Two atoms in a one-dimensional trap with a point barrier

Atoms A and B of masses 1 and 6 move on a continuous line, each in a harmonic trap with ħ = ω = 1, at whose centre sits a fixed point barrier C. Pairs repel by gδ(x − x′), with g(AB) = 2, g(AC) = 0.5 and g(BC) = 3. E is the second level of even parity.

Bounds are rounded outwards (lower ones down, upper ones up). Gaps come from the printed numbers.

In mass-scaled coordinates this is a plane oscillator, where a pair of reduced mass μ makes a δ line of strength γ = g√μ: 2√(6/7) = 1.8516 for AB, 0.5√1 = 0.50000 for AC and 3√6 = 7.3485 for BC. Each ordering fills a wedge of angle φ, with cos²φ = (6/7) × 1/1² = 6/7 (22.208°) for BAC, cos²φ = (6/7) × 6/6² = 1/7 (67.792°) for ABC and φ = 90° for ACB. Free levels are 1, 3, 3, 3, 5, 5, 5, 5, …, and hard cores on all three pairs give 1 + 180°/67.792° in ABC, so 3 ≤ E ≤ 3.656.

In the free states with (2, 0), (1, 1) and (0, 2) quanta along and across AB, √π V = 1.8516 × [[1, 0, 0], [0, 0, 0], [0, 0, 1/2]] + 0.50000 × [[73/98, 0.3888, 9/49], [0.3888, 18/49, −0.1414], [9/49, −0.1414, 19/49]] + 7.3485 × [[19/49, 0.1414, 9/49], [0.1414, 18/49, −0.3888], [9/49, −0.3888, 73/98]] ≈ [[5.073, 1.233, 1.442], [1.233, 2.883, −2.928], [1.442, −2.928, 6.594]], with eigenvalues 0.564, 5.624 and 8.362, so first order estimates 3 + 0.564/√π = 3.318.

Weinstein weakens each line by letting it act on only n Hermite modes. With G their free resolvent, each negative eigenvalue of 1/γ + G(ε) is a level lifted above ε. Take ε = 3.02 and the mode exp(−x²/2), which leaves 2.52 for the motion across. On one line G = Γ(−1.01)/2Γ(−0.51) = −14.0459. Between lines √π G = Σⱼ C(2j, j) 4⁻ʲ cos²ʲφ/(2j + 1 − ε):
AB and AC: −1/2.02 − (3/7)/0.02 + (27/98)/1.98 + (135/686)/3.98 + (405/2744)/5.98 + …, so the whole series gives G = −12.2234
AB and BC: −1/2.02 − (1/14)/0.02 + (3/392)/1.98 + (5/5488)/3.98 + 0.000114/5.98 + …, so G = −2.2919
AC and BC: −1/2.02, so G = −0.2793.
On AB, AC and BC, 1/γ + G = [[0.5401 − 14.0459, −12.2234, −2.2919], [−12.2234, 2.0000 − 14.0459, −0.2793], [−2.2919, −0.2793, 0.1361 − 14.0459]], with eigenvalues −25.3, −13.7 and −0.391. Of four free levels under 3.02, one can stay, so E ≥ 3.02. At 3.07, [[−3.420, −3.578, −0.846], [−3.578, −1.960, −0.273], [−0.846, −0.273, −3.824]] lifts two of four, too few.

Rayleigh–Ritz with polynomials in each wedge's polar coordinates gives upper bounds. Gaps are relative to the shift from 3, about 0.280.
n | trial functions | lower | upper | gap | time
1 | hard cores | 3.02 | 3.66 | 229% | 0.14 s
2 | 19 | 3.275 | 3.296 | 7.5% | 0.17 s
4 | 61 | 3.27984 | 3.28042 | 0.21% | 0.24 s
8 | 127 | 3.28027 | 3.28040 | 0.046% | 0.44 s
16 | 271 | 3.280360 | 3.280392 | 0.011% | 1.2 s
32 | 433 | 3.2803819 | 3.2803912 | 0.0033% | 4.0 s
So 3.2803819 ≤ E ≤ 3.2803912. Eight modes give 3.000 without AB (whose trial ⟨V⟩ is 0.170), 3.276 without AC (whose trial ⟨V⟩ is 0.003) and 3.068 without BC (whose trial ⟨V⟩ is 0.036).

The same methods enclose the other low levels of this symmetry.
level | free | bounds (lower at n = 8) | all cores hard
lowest | 1 | [2.4581, 2.4594] | 1 + 180°/90.000° ≈ 3.000 in ACB
third | 3 | [4.15367, 4.15384] | 3 + 180°/90.000° ≈ 5.000 in ACB
fourth | 3 | [4.3772, 4.3807] | 1 + 360°/90.000° ≈ 5.000 in ACB
fifth | 5 | [5.23481, 5.23508] | 3 + 180°/67.792° ≈ 5.655 in ABC
sixth | 5 | [5.494393, 5.494452] | 1 + 360°/67.792° ≈ 6.310 in ABC

Scaling all couplings:
g(AB), g(AC), g(BC) | lower at n = 16 | upper
0.2, 0.05, 0.3 | 3.0318226 | 3.0318229
1, 0.25, 1.5 | 3.155100 | 3.155113
4, 1, 6 | 3.423229 | 3.423264
20, 5, 30 | 3.602263 | 3.602275